Landau levels with both Rashba and Dresselhaus coupling

An electron in the continuum plane has H = ½π² + 0.6(σ_xπ_y − σ_yπ_x) + ½(σ_xπ_x − σ_yπ_y), with π = p + 0.25(−y, x) for a field B = 0.5, Pauli matrices σ and ħ = m = e = 1. With n the Landau index, the parity (−1)ⁿσ_z is conserved. Enclose E, the third Landau level of parity −1.

Bounds, including intermediate ones, are rounded outwards (lower ones down, upper ones up). Relative gaps and percentages come from the printed numbers.

The state (n, σ_z) has energy ½(n + ½). The Rashba term joins (n, ↑) to (n + 1, ↓), with the squared element 2·0.5·0.6²(n + 1) = 0.36(n + 1). The Dresselhaus term joins (n, ↓) to (n + 1, ↑), with 0.25(n + 1). The sector is a chain with energies aᵢ and bonds bᵢ from i to i + 1:
i | n, spin | aᵢ | bᵢ²
0 | 0, ↓ | 0.25 | 0.25
1 | 1, ↑ | 0.75 | 0.72
2 | 2, ↓ | 1.25 | 0.75
3 | 3, ↑ | 1.75 | 1.44
4 | 4, ↓ | 2.25 | 1.25
5 | 5, ↑ | 2.75 | 2.16
6 | 6, ↓ | 3.25 | 1.75
7 | 7, ↑ | 3.75 | 2.88
8 | 8, ↓ | 4.25 | 2.25
9 | 9, ↑ | 4.75 | 3.6
10 | 10, ↓ | 5.25 | 2.75
11 | 11, ↑ | 5.75 | 4.32
12 | 12, ↓ | 6.25 | 3.25
13 | 13, ↑ | 6.75 | 5.04

Cutting the chain gives upper bounds. For lower bounds, Cauchy–Schwarz trades each bond b of the tail for shifts −w and −b²/w of its two sites. If the tail then stays above ε, there are at most as many levels below ε as negative pivots dᵢ = aᵢ − ε − bᵢ²/dᵢ₊₁.

Keep 6 sites, with w alternating between 1.3 and 0.95 from b₅ on. Site 6 becomes 3.25 − 0.95 − 2.16/1.3 ≥ 0.63, and site 7 becomes 3.75 − 1.3 − 1.75/0.95 ≥ 0.60. Every two sites these rise by 0.45 and 0.47. At ε = 0.58:
  d₅ = 2.17 − 1.3 ≈ 0.870
  d₄ = 1.67 − 1.25/0.870 ≈ 0.2332
  d₃ = 1.17 − 1.44/0.2332 ≈ −5.00
  d₂ = 0.67 + 0.75/5.00 ≈ 0.820
  d₁ = 0.17 − 0.72/0.820 ≈ −0.708
  d₀ = −0.33 + 0.25/0.708 ≈ 0.023
With two negative pivots, E ≥ 0.58. The plain cut at ε = 0.77 has
  d₅ = 1.98
  d₄ = 1.48 − 1.25/1.98 ≈ 0.8487
  d₃ = 0.98 − 1.44/0.8487 ≈ −0.7167
  d₂ = 0.48 + 0.75/0.7167 ≈ 1.526
  d₁ = −0.02 − 0.72/1.526 ≈ −0.492
  d₀ = −0.52 + 0.25/0.492 ≈ −0.012
With three negative pivots, E ≤ 0.77.

Keep 12 sites, with w alternating between 0.87 and 0.62 from b₁₁ on. Site 12 becomes 6.25 − 0.62 − 4.32/0.87 ≥ 0.664482, and site 13 becomes 6.75 − 0.87 − 3.25/0.62 ≥ 0.638064. Every two sites these rise by 0.17 and 0.19. At ε = 0.612282:
  d₁₁ = 5.137718 − 0.87 ≈ 4.267718
  d₁₀ = 4.637718 − 2.75/4.267718 ≈ 3.99334553
  d₉ = 4.137718 − 3.6/3.99334553 ≈ 3.23621825
  d₈ = 3.637718 − 2.25/3.23621825 ≈ 2.942462048
  d₇ = 3.137718 − 2.88/2.942462048 ≈ 2.158945818
  d₆ = 2.637718 − 1.75/2.158945818 ≈ 1.827137213
  d₅ = 2.137718 − 2.16/1.827137213 ≈ 0.955540775
  d₄ = 1.637718 − 1.25/0.955540775 ≈ 0.32955823
  d₃ = 1.137718 − 1.44/0.32955823 ≈ −3.2317678
  d₂ = 0.637718 + 0.75/3.2317678 ≈ 0.86978913
  d₁ = 0.137718 − 0.72/0.86978913 ≈ −0.69006885
  d₀ = −0.362282 + 0.25/0.69006885 ≈ 0.00000069
With two negative pivots, E ≥ 0.612282. The plain cut at ε = 0.612353 has
  d₁₁ = 5.137647
  d₁₀ = 4.637647 − 2.75/5.137647 ≈ 4.1023825
  d₉ = 4.137647 − 3.6/4.1023825 ≈ 3.26010816
  d₈ = 3.637647 − 2.25/3.26010816 ≈ 2.94748585
  d₇ = 3.137647 − 2.88/2.94748585 ≈ 2.16054307
  d₆ = 2.637647 − 1.75/2.16054307 ≈ 1.82766546
  d₅ = 2.137647 − 2.16/1.82766546 ≈ 0.95581146
  d₄ = 1.637647 − 1.25/0.95581146 ≈ 0.3298577
  d₃ = 1.137647 − 1.44/0.3298577 ≈ −3.227872
  d₂ = 0.637647 + 0.75/3.227872 ≈ 0.8699982
  d₁ = 0.137647 − 0.72/0.8699982 ≈ −0.6899409
  d₀ = −0.362353 + 0.25/0.6899409 ≈ −0.0000031
With three negative pivots, E ≤ 0.612353.

In exact arithmetic, with gaps relative to the cyclotron energy 0.5:
sites | first w | lower | upper | relative gap | seconds
3 | 1.01 | −0.1 | 2.0 | 4.2 | 0.03
4 | 1.3 | 0.1 | 1.4 | 2.6 | 0.03
5 | 1.2 | 0.38 | 0.92 | 1.1 | 0.03
6 | 1.3 | 0.58 | 0.77 | 0.38 | 0.04
8 | 0.99 | 0.611 | 0.638 | 0.054 | 0.04
10 | 0.91 | 0.6122 | 0.6143 | 0.0042 | 0.04
12 | 0.87 | 0.612282 | 0.612353 | 1.4e-4 | 0.04
15 | 0.6 | 0.61228321 | 0.61228336 | 3.0e-7 | 0.04
18 | 0.81 | 0.61228321234 | 0.61228321252 | 3.6e-10 | 0.04

The eigenstate's weights on sites 0 to 11 are about 0.2608, 0.1369, 0.1303, 0.0094, 0.1241, 0.1699, 0.1099, 0.0413, 0.0137, 0.0029, 6.6e-4 and 1.0e-4 (uncertified). They give ⟨σ_z⟩ ≈ −0.279. Second-order perturbation theory from site 2 gives 1.25 + 0.72/0.5 − 0.75/0.5 ≈ 1.190, which is above the best upper bound by 116% of 0.5.

The first three levels of each parity:
parity | level | lower | upper
+1 | 1 | −0.36623 | −0.36622
+1 | 2 | 0.12442 | 0.12443
+1 | 3 | 0.66311 | 0.66312
−1 | 1 | −0.34679 | −0.34678
−1 | 2 | 0.16050 | 0.16051
−1 | 3 | 0.61228 | 0.61229
The ground level has parity +1, and the first gap lies between 0.01943 and 0.01945.